The fourth heavy-hole miniband of a Ge/SiGe superlattice with eight layers in 24.3 nm

At zero in-plane momentum, a heavy hole's envelope u(z) has H = −(d/dz) p (d/dz) + V, with p = (38.1/m) meV nm² for a relative mass m. These model layers repeat without end:

layer | material | d (nm) | V (meV) | m
1 | Si0.3Ge0.7 | 2 | 210 | 0.22
2 | Ge | 4 | 0 | 0.2
3 | Si0.3Ge0.7 | 0.8 | 210 | 0.22
4 | Ge | 3.5 | 0 | 0.2
5 | Si0.3Ge0.7 | 1.5 | 210 | 0.22
6 | Ge | 6 | 0 | 0.2
7 | Si0.3Ge0.7 | 1.5 | 210 | 0.22
8 | Ge | 5 | 0 | 0.2

Enclose miniband 4 for all Bloch vectors, in meV.

All bounds are rounded outwards (lower ones down, upper ones up). Widths, gaps and percentages come from the printed bounds.

A free (Neumann) cut lets u jump, so it can only lower the levels. A hard (Dirichlet) one forces u = 0, and can only raise them. Neither leaves any dependence on the Bloch vector. Cutting all eight interfaces leaves boxes with levels V + p(jπ/d)², from j = 0 if free and j = 1 if hard. Here p ≈ 173.18, 190.5, 173.18, 190.5, 173.18, 190.5, 173.18, 190.5 and pπ²/d² ≈ 427.3, 117.5, 2671, 153.5, 759.7, 52.23, 759.7, 75.21. Rounded outwards, the free levels start 0, 0, 0, 0, 52 and the hard ones 53, 76, 118, 154, 209.

Cutting through the middles of layers 1, 3, 5 and 7 leaves four wells.

between layers | lowest free levels ≥ | lowest hard levels ≤
1 and 3 | 34.73, 151.99 | 69.05, 274.55
3 and 5 | 38.04, 175.02 | 89.19, 356.44
5 and 7 | 23.44, 93.31 | 34.75, 138.92
7 and 1 | 31.22, 121.17 | 44.76, 178.38

Sorted, these put miniband 4 in [38.04, 89.19] and miniband 5 above 93.31, which proves a gap between them.

Each level is certified by a count. A layer's solution with end values u and w gives ⟨H − E⟩ = a(u² + w²) − 2buw, where q = √(|E − V|/p), a = pq cot qd and b = pq/sin qd (hyperbolic if E < V). Adding these forms gives an exact Schur complement, a cyclic matrix in which neighbouring interfaces couple by −b (the last by +b if u is antiperiodic). So the levels below E number Σ ⌊qd/π⌋, over layers with E > V, plus that matrix's negative pivots (Wittrick–Williams).

By Floquet theory the bottom of miniband 4 is the fourth antiperiodic level. At E = 68.77, with p and q unrounded in the later columns:

layer | E − V | q | qd | a | b
1 | −141.23 | 0.9031 | 1.806 | 165.0690 | 52.8139
2 | 68.77 | 0.6008 | 2.403 | −125.7889 | 170.0692
3 | −141.23 | 0.9031 | 0.722 | 252.8901 | 198.7333
4 | 68.77 | 0.6008 | 2.103 | −67.3879 | 132.8225
5 | −141.23 | 0.9031 | 1.355 | 178.7074 | 86.4746
6 | 68.77 | 0.6008 | 3.605 | 229.0635 | −256.0679
7 | −141.23 | 0.9031 | 1.355 | 178.7074 | 86.4746
8 | 68.77 | 0.6008 | 3.004 | −827.5378 | 835.4157

From the interface before layer 1, the diagonal is −662.4688, 39.2801, 127.1012, 185.5022, 111.3195, 407.7709, 407.7709, −648.8304 and the corner entry 835.4157. These rounded entries have pivots −662, 43.5, −538, 259, 43.2, 235, 128, 0.50, of the same signs as the exact ones, so the count is 1 + 2 = 3 and the bottom is above 68.77.

The top of miniband 4 is the fourth periodic level. At E = 69.63:

layer | E − V | q | qd | a | b
1 | −140.37 | 0.9003 | 1.801 | 164.664 | 52.960
2 | 69.63 | 0.6046 | 2.418 | −130.446 | 174.014
3 | −140.37 | 0.9003 | 0.720 | 252.676 | 198.835
4 | 69.63 | 0.6046 | 2.116 | −69.857 | 134.702
5 | −140.37 | 0.9003 | 1.350 | 178.360 | 86.619
6 | 69.63 | 0.6046 | 3.627 | 218.093 | −246.636
7 | −140.37 | 0.9003 | 1.350 | 178.360 | 86.619
8 | 69.63 | 0.6046 | 3.023 | −965.599 | 972.443

From the interface before layer 1, the diagonal is −800.935, 34.218, 122.230, 182.819, 108.503, 396.453, 396.453, −787.239 and the corner entry −972.443. These rounded entries have pivots −801, 37.7, −681, 241, 33.2, 170, 39.4, −18.9, of the same signs as the exact ones, so the count is 1 + 3 = 4 and the top is below 69.63.

Bisecting on the same count gives the levels for each choice of cut:

cut at | bottom ≥ | top ≤ | excess over the last row's width | time
every interface | 0 | 154 | 1.8×10⁴% | –
every barrier | 38.04 | 89.19 | 5918% | 0.6 s
middle of layer 1 only | 66.77 | 71.83 | 495% | 0.1 s on average
middle of layer 2 only | 52.1 | 109.7 | 6676% | –
middle of layer 3 only | 44.7 | 74.2 | 3371% | –
middle of layer 4 only | 59.4 | 107.7 | 5582% | –
middle of layer 5 only | 63.9 | 77.0 | 1441% | –
middle of layer 6 only | 42.5 | 107.2 | 7512% | –
middle of layer 7 only | 68.64 | 69.67 | 21% | –
middle of layer 8 only | 42.6 | 107.4 | 7524% | –
no cut | 68.771 | 69.621 | – | 88 ms

The free cut in layer 3 loses about 24 at the bottom. Adding γu² just after it and subtracting γu² just before it changes nothing in the uncut crystal, but makes the bound 65.408 at γ = 350, 68.770 at γ = 700 and 66.027 at γ = 1400 meV nm. These γ are chosen from the uncut crystal's edge state, as about half, once and twice its p(du/dz)/u ≈ 696 there.

With no cut, the bottom is also at most 68.772 and the top at least 69.620, so the width lies in [0.848, 0.850]. Miniband 3 ends in [42.565, 42.566], so the gap below lies in [26.205, 26.207]. Miniband 5 starts in [109.834, 109.835], so the gap above lies in [40.213, 40.215].